Certifying the spin gap of a C₁₈H₁₄ hydrocarbon with three hexagons in the Hubbard model

The molecule is C₁₈H₁₄, with the SMILES C=CC(=C)c1c2ccccc2cc2ccccc12. Its 18 carbons, numbered in that order, have one π orbital each, and the 20 bonds are 1–2–3–4, 5–6–…–18, 3–5, 5–18, 6–11 and 13–18. The Hamiltonian is H = −t Σ hᵢⱼ + U Σ nᵢ↑nᵢ↓, where hᵢⱼ = Σσ (c†ᵢσ cⱼσ + h.c.) hops along a bond. Here t = 1 and U = 1.5, so energies are in units of t.

For 18 π electrons in this finite lattice model, E(M) is the lowest energy with Sᶻ = M, that is, with total spin at least M. Is the ground state a singlet, and by what margin?

Bounds are rounded outwards (lower ones down, upper ones up). Gaps and percentages come from the rounded numbers.

The Hückel levels are ±2.492, ±2, ±1.875, ±1.414, ±1.293, ±1 (twice), ±0.699 and ±0.335, so 18 free electrons close a shell below a gap of 0.670. Atoms 1, 3, 6, 8, 10, 12, 14, 16 and 18 form one sublattice, against nine in the other, so Lieb's theorem gives S = 0, but not the size of the gap.

Free electrons have −24.22 at M = 0 and −23.55 at M = 1. With the interaction, matrix-product states of bond dimension 200 give E(0) ≤ −18.181 and E(1) ≤ −17.643.

The trial states suggest Δ = E(1) − E(0) ≈ 0.538, but a positive lower bound on Δ needs a lower bound on E(1) above −18.181. We minimize ⟨H⟩ over moments for which ⟨A†B⟩ is a positive semidefinite matrix, and verify the dual solution in interval arithmetic. The sector enters as ⟨A†Z⟩ = 0 for Z = Σnᵢ − 18 and, for M = 1, the total Sᶻ − 1. Moments are averaged over particle–hole conjugation and the symmetry (6↔18, 7↔17, 8↔16, 9↔15, 10↔14, 11↔13). Rung 0 draws A and B from 1, cᵢσ, nᵢ, nᵢ↑nᵢ↓, cᵢ↑cᵢ↓ and the spins Sᵢ, and each later rung adds a family, all together with adjoints, spin-rotated images and i ↔ j.

rung | added | moments | seconds | E(0) ≥ | E(1) ≥ | Δ ≥ | Δ ≤
0 | – | 405 and 714 | 0.6 | −24.217 | −23.547 | −5.366 | 6.574
1 | nᵢ↓cᵢ↑ on the 18 atoms | 528 and 969 | 1 | −18.668 | −18.247 | −0.066 | 1.025
2 | Sᶻᵢcⱼ↑ + S⁻ᵢcⱼ↓ on the 20 bonds | 1045 and 2058 | 5.6 | −18.413 | −17.948 | 0.233 | 0.770
3 | c†ᵢσ cⱼσ′ and cᵢσ cⱼσ′ on the 20 bonds | 1757 and 3650 | 23 | −18.402 | −17.938 | 0.243 | 0.759

Rung 2 is the first to prove Δ > 0, and the last bracket is 96% as wide as the expected gap. So the ground state is a singlet, and these bounds put every other spin at least 0.243 higher. The differences of each rung's two lower bounds, 0.421, 0.465 and 0.464 from rung 1 on, are only estimates. At rung 2, a rotation-invariant mixture with only ⟨S²⟩ ≥ 2 has 1045 moments and gives E(1) ≥ −18.413, a loss of 0.465.

Some uncertified moments at rung 3, beside the symmetry-averaged trial states', are:

moment | M = 0, optimum | M = 0, trial | M = 1, optimum | M = 1, trial
⟨Sᶻ₁⟩ | 0.000 | 0.000 | 0.066 | 0.015
⟨Sᶻ₂⟩ | 0.000 | 0.000 | 0.014 | 0.004
⟨Sᶻ₃⟩ | 0.000 | 0.000 | 0.014 | −0.007
⟨Sᶻ₄⟩ | 0.000 | 0.000 | 0.253 | 0.266
⟨Sᶻ₅⟩ | 0.000 | 0.000 | 0.105 | 0.136
⟨Sᶻ₆⟩ | 0.000 | 0.000 | 0.016 | 0.015
⟨Sᶻ₇⟩ | 0.000 | 0.000 | 0.048 | 0.044
⟨Sᶻ₈⟩ | 0.000 | 0.000 | 0.041 | 0.046
⟨h₁₂⟩ | 1.701 | 1.718 | 1.579 | 1.689
⟨h₂₃⟩ | 0.814 | 0.792 | 0.918 | 0.826
⟨h₃₄⟩ | 1.487 | 1.548 | 1.174 | 1.207
⟨h₃₅⟩ | 0.849 | 0.789 | 1.010 | 1.076
⟨h₅₆⟩ | 1.050 | 1.077 | 0.920 | 0.843
⟨h₆₇⟩ | 1.097 | 1.067 | 1.170 | 1.222
⟨h₆,₁₁⟩ | 0.975 | 0.979 | 1.003 | 1.017
⟨h₇₈⟩ | 1.377 | 1.421 | 1.249 | 1.232

For other values of U the first rungs give these lower bounds on Δ.

U | E(0) ≤ | E(1) ≤ | difference | rung 1 | rung 2
1 | −20.010 | −19.411 | 0.599 | 0.229 | 0.383
2 | −16.480 | −15.966 | 0.514 | −0.402 | 0.047
4 | −11.303 | −10.954 | 0.349 | −1.417 | −0.572
8 | −6.381 | −6.210 | 0.171 | −1.745 | −0.830
16 | −3.312 | −3.228 | 0.084 | −1.192 | −0.553